One proton and three neutrons in the 0g9/2 shell with an attraction in J = 8 pairs alone: bounds on the lowest I = 3, T = 1 level

One proton and three neutrons occupy one j = 9/2 orbit, a finite basis of 20 states. In MeV,
H = −n₈,
where n_J counts the pairs of angular momentum J = 0, …, 9 (isospin 1 for even J, 0 for odd). The lowest level thus has as many J = 8 pairs as its quantum numbers permit. Bound E, the lowest of the seven levels with total spin I = 3 and isospin T = 1.

Bounds are rounded outwards (lower ones down, upper ones up), and the certificate's collected terms down. Gaps and percentages come from the printed numbers.

⟨H⟩ depends only on the mean n_J ≥ 0, so minimizing it under any conditions that every state obeys bounds E from below. There are 4·3/2 = 6 pairs, so E ≥ 6·(−1) = −6. Written as a sum over pairs, T² fixes Y = n₀ + n₂ + n₄ + n₆ + n₈ at T(T + 1)/2 + 3·4·2/8 = 4. Likewise I² fixes X = 2 n₁ + 6 n₂ + 12 n₃ + 20 n₄ + 30 n₅ + 42 n₆ + 56 n₇ + 72 n₈ + 90 n₉ at I(I + 1) + 4·2·j(j + 1) = 12 + 198 = 210. These sum rules give −2.87, at n₀ = 41/36, n₁ = 2 and n₈ = 103/36.

The square of the rank-k multipole operator (k = 2, …, 9) can't be negative. Recoupled into pairs, it is G_k = 4 + 2 Σ R_k(J) n_J ≥ 0, with R_k(J) = −10(−1)^J{9/2 9/2 J; 9/2 9/2 k} (a 6j symbol). The isovector one (k ≥ 1) is G′_k = 12 + 2 (Σ_(J even) − 3 Σ_(J odd)) R_k(J) n_J ≥ 0. The SO(5) quasi-spin Casimir gives n₀ = [(4 − v)(22 − v)/4 + t(t + 1) − 2]/10 at seniority v and reduced isospin t. State counting allows (v, t) = (2, 0) and (4, 1), with n₀ = 4/5 and 0, so n₀ ≤ 4/5.

Of these 18 inequalities the minimum violates four. Each step imposes the violated one that raises the bound most. Bounds come from the unrounded minima.
1. G₃ = 4 − (6006 n₀ + 4550 n₁ + 2093 n₂ − 555 n₃ − 2429 n₄ − 2709 n₅ − 1120 n₆ + 1568 n₇ + 2940 n₈ − 1764 n₉)/3003 is −4.11 there. Imposing G₃ ≥ 0 gives E ≥ −2.54, at n₁ ≈ 0.510, n₂ ≈ 1.47, n₃ ≈ 1.49 and n₈ ≈ 2.53. In its place, G₅ (which was −1.2) would give −2.82, n₀ ≤ 4/5 would give −2.84 and G′₉ (which was −0.097) would give −2.86.
Now all 18 hold. For a certificate, subtract the conditions with rounded multipliers, collect terms, and give all 6 pairs the lowest coefficient:
H ≥ H − 0.08694 G₃ + 0.01202 (Y − 4) + 0.01478 (X − 210)
≥ −3.500 + 0.185 n₀ + 0.161 n₁ + 0.161 n₂ + 0.161 n₃ + 0.237 n₄ + 0.364 n₅ + 0.600 n₆ + 0.873 n₇ + 0.161 n₈ + 1.279 n₉
≥ −3.500 + 6·0.161 ≥ −2.54.
Leaving out one group at a time, the linear program falls to −2.84 without the odd-rank G_k, and can spare seniority, the G′_k or the even-rank G_k.

Trial states in this sector bound E from above. One of greatest G₂, with n_J ≈ 0.27, 0.39, 1.54, 0.39, 1.06, 0.20, 0.13, 0.02, 1.00, 1.00, gives E ≤ −1.00. The best I = 3, T = 1 vector in 76 determinants (50 ms), with n_J ≈ 0.05, 0.65, 0.94, 0.62, 0.67, 0.67, 0.33, 0.06, 2.01, 0.0002, gives E ≤ −2.01. The best vector's excess of 0.53 MeV over −2.54 comes from the certificate's terms (multiplier times value in the unrounded state), led by 0.439·0.329 for n₆ (27%), 0.08694·1.66 for G₃ (27%), 0.203·0.671 for n₅ (26%), 0.076·0.674 for n₄ (10%) and 0.712·0.0613 for n₇ (8%). The other 2% is rounding and smaller terms.

For O of the form a†a†a† (T1) or a†a†a (T2), the three-body terms of O†O + OO† ≥ 0 cancel, which leaves 49 matrix conditions on the n_J, of size ≤ 10. Step 1 violates five, above all T2 at rank 3/2 and isospin 1/2. That one implies −58 n₀ − 25 n₁ − 5 n₂ + 27 n₃ + 83 n₄ + 105 n₅ + 67 n₆ − 6 n₇ − 30 n₈ + 62 n₉ ≥ 0, where step 1 has −56, and this cut alone gives −2.44. With all 49, a minimum (uncertified) has n_J ≈ 0.35, 0.58, 0.56, 1.07, 0.77, 0.35, 0.00, 0, 2.32, 0.
conditions | E ≥ | gap | time
sum rules | −2.87 | 86% | <1 ms
linear program | −2.54 | 53% | 2 ms
+ T1 | −2.54 | 53% | 30 ms
+ T2 | −2.32 | 31% | 0.1 s
Gaps to the upper bound are shares of the 1 MeV spread of the pair energies. So −2.32 ≤ E ≤ −2.01 MeV, with the lower bound from the T2 row, whose own certificate isn't printed.

For 4 nucleons and I = 3, each isospin has its own value of Y, and so its own two lower bounds and upper bound:
T | levels | linear program | + T1, T2 | E ≤
0 | 2 | −2.52 | −2.32 | −1.14
1 | 7 | −2.54 | −2.32 | −2.01
2 | 1 | −2.52 | −2.28 | −0.71
The best trial state has T = 1, but these figures don't exclude T = 0 or 2 as the lowest.